The ground-state spin of spins 1/2 and 1 on a triangulated polyhedron with 12 vertices

Sites 1, 2, 3, 5, 6, 9, 11, 12 have spin s = 1; sites 4, 7, 8, 10 have spin s = 1/2. H = Σ J Sᵢ·Sⱼ over 30 bonds:
J = 4 on 4–10, 7–8
J = 1 on the path 1–2–…–7, the path 8–9–…–12, 1–4, 1–8, 1–9, 2–4, 2–7, 2–8, 3–5, 3–7, 4–9, 5–7, 5–10, 6–10, 6–11, 7–11, 8–11, 8–12, 9–12, 10–12
Without diagonalizing, which total spin from 0 to 10 has the least energy E(S)? M is the total Sᶻ.

Bounds are rounded outwards (lower ones down, upper ones up). Differences and the percentage come from the printed bounds.

Lieb–Mattis fails on the loop 1–2–4–1, with its 3 antiferromagnetic bonds. A best collinear state turns 2, 4, 5, 7, 9, 11 down and frustrates 10 bonds, for an energy −20 + 2×5 = −10 and |M| = 0.

S(A) sums the spins on the sites A, and a ⊗ b → c gives the sizes of two spins and of their sum. In a coupled state Sᵢ acts as gᵢS(A) (projection theorem), with g = 1 at first. Joining A to B adds the energy K times the product S(A)·S(B), where K = Σ J gᵢgⱼ over the bonds between them:
  Align S(3,6) to 2: g = 1/2.
  Align S(9,11) to 2: g = 1/2.
  S₇ with S₈, 1/2 ⊗ 1/2 → 0: product (0 − 0.75 − 0.75)/2 = −0.75, K = 4, energy −3.
  S(3,6) with S₅, 2 ⊗ 1 → 1: product (2 − 6 − 2)/2 = −3, K = 2×1×(1/2) = 1, energy −3; g scales by (6 − 3)/2 = 3/2 and −1/2.
  S₁ with S(3,5,6), 1 ⊗ 1 → 2: product (6 − 2 − 2)/2 = 1, K = 0, energy 0; g scales by 1/2 and 1/2.
  S₄ with S₁₀, 1/2 ⊗ 1/2 → 0: product (0 − 0.75 − 0.75)/2 = −0.75, K = 4, energy −3.
  S(1,3,5,6) with S₂, 2 ⊗ 1 → 1: product (2 − 6 − 2)/2 = −3, K = 1×(1/2) + 1×(3/8) = 0.875, energy −2.625; g scales by (6 − 3)/2 = 3/2 and −1/2.
  S(9,11) with S₁₂, 2 ⊗ 1 → 1: product (2 − 6 − 2)/2 = −3, K = 2×1×(1/2) = 1, energy −3; g scales by (6 − 3)/2 = 3/2 and −1/2.
  S(1,2,3,5,6) with S(9,11,12), 1 ⊗ 1 → 0: product (0 − 2 − 2)/2 = −2, K = 1×(3/4)×(3/4) + 1×(9/16)×(3/4) = 63/64, energy −63/32.
So min E ≤ −4×3 − 2.625 − 63/32 = −531/32, with S = 0. A matrix-product state certifies E(0) ≤ −17.651. Any sector with a lower bound above that is out.

Split H − (15/4)M into solvable pieces and their symmetry images, whose minima add up to a lower bound. M′ is a piece's own M:
  (3/2) S₄·S₁₀ is least at 1/2 ⊗ 1/2 → 0: (3/2)×(−3/4) = −9/8; likewise S₇·S₈
  (1/4) S₂·S(1,3) − (3/4)M′ is least at 1 ⊗ 2 → 2: (1/4)×(−1) − (3/4)×2 = −7/4; likewise S₅·S(3,6), S₉·S(1,12) and S₁₁·S(6,12)
  (1/4) S₄·S(1,10) is least at 1/2 ⊗ 3/2 → 1: (1/4)×(−5/4) = −5/16 [8 images]
  (1/4) S(1,2,4)² − (3/4)M′ is least at spin 1/2: (1/4)×(3/4) − (3/4)×(1/2) = −3/16 [8 images]
  (1/8) S(1,2,8)² − (3/8)M′ is least at spin 1/2: (1/8)×(3/4) − (3/8)×(1/2) = −3/32 [8 images]
  (3/8) S(2,7,8)² − (3/4)M′ is least at spin 0: (3/8)×0 − (3/4)×0 = 0; likewise S(4,5,10)², S(4,9,10)² and S(7,8,11)²
Bonds in several pieces get their full J: 1/2 + 2×1/4 = 1 on 1–2, 1–4; 2×1/2 = 1 on 2–4; 3/4 + 1/4 = 1 on 2–7; 3/2 + 2×3/4 + 4×1/4 = 4 on 4–10 (and bonds equivalent by symmetry). The pieces' fields total 4×3/4 + 2×3/8 = 15/4 on every site. Subtract the squares' s(s+1) terms, 39/2. The sum is −2×9/8 − 4×7/4 − 8×5/16 − 8×3/16 − 8×3/32 − 39/2 = −67/2, so at M = S, E(S) ≥ −67/2 + (15/4)S. That reaches −17.651 at S ≈ 4.23, and excludes S ≥ 5.

A moment bound minimizes ⟨H⟩ requiring only ⟨O†O⟩ ≥ 0 for spin polynomials O of a given degree (at degree 3, scalars and vectors on connected sites), and that S² acts as S(S+1) in the moments used. Optimality adds two facts about a sector's lowest state: ⟨[H, Sᵢ·Sⱼ×Sₖ]⟩ = 0, and ⟨[O, [H, O]]⟩ ≥ 0 for O = Σ c Sᵢ·Sⱼ. Certified bounds on E(S) (costs are for S = 0), with a dash where one wasn't run:
S | multiplets | degree 1 (13 moments, <0.1 s) ≥ | degree 2 (292, 0.3 s) ≥ | + optimality (292, 0.6 s) ≥ | + degree 3 (2730, 14 s) ≥ | trial ≤
0 | 1158 | −24.047 | −17.799 | −17.762 | −17.671 | −17.651
1 | 3023 | −23.572 | −17.292 | −17.241 | −17.131 | −17.076
2 | 3805 | −22.572 | −16.224 | – | – | –
3 | 3472 | −21.072 | −14.602 | – | – | –
4 | 2488 | −19.072 | −12.431 | – | – | –
The spins not listed are already excluded.

Degree 1 removes none; degree 2 removes S = 1 to 4. E(0) is enclosed to 0.02 (0.11% of 17.651). So the ground state has S = 0, as the collinear state suggests. The lowest level of another spin lies between −17.131 + 17.651 = 0.52 and −17.076 + 17.671 = 0.595 higher. In H − hM, no higher spin crosses before h = 0.52.

Uncertified, symmetrized ⟨Sᵢ·Sⱼ⟩ at S = 0 in the last relaxation (trial state in brackets), for one bond of each symmetry class: −1.40 (−1.40) on 1–2, −0.08 (−0.08) on 1–4, 0.004 (0.001) on 2–4, −0.02 (−0.02) on 2–7, −0.71 (−0.71) on 4–10.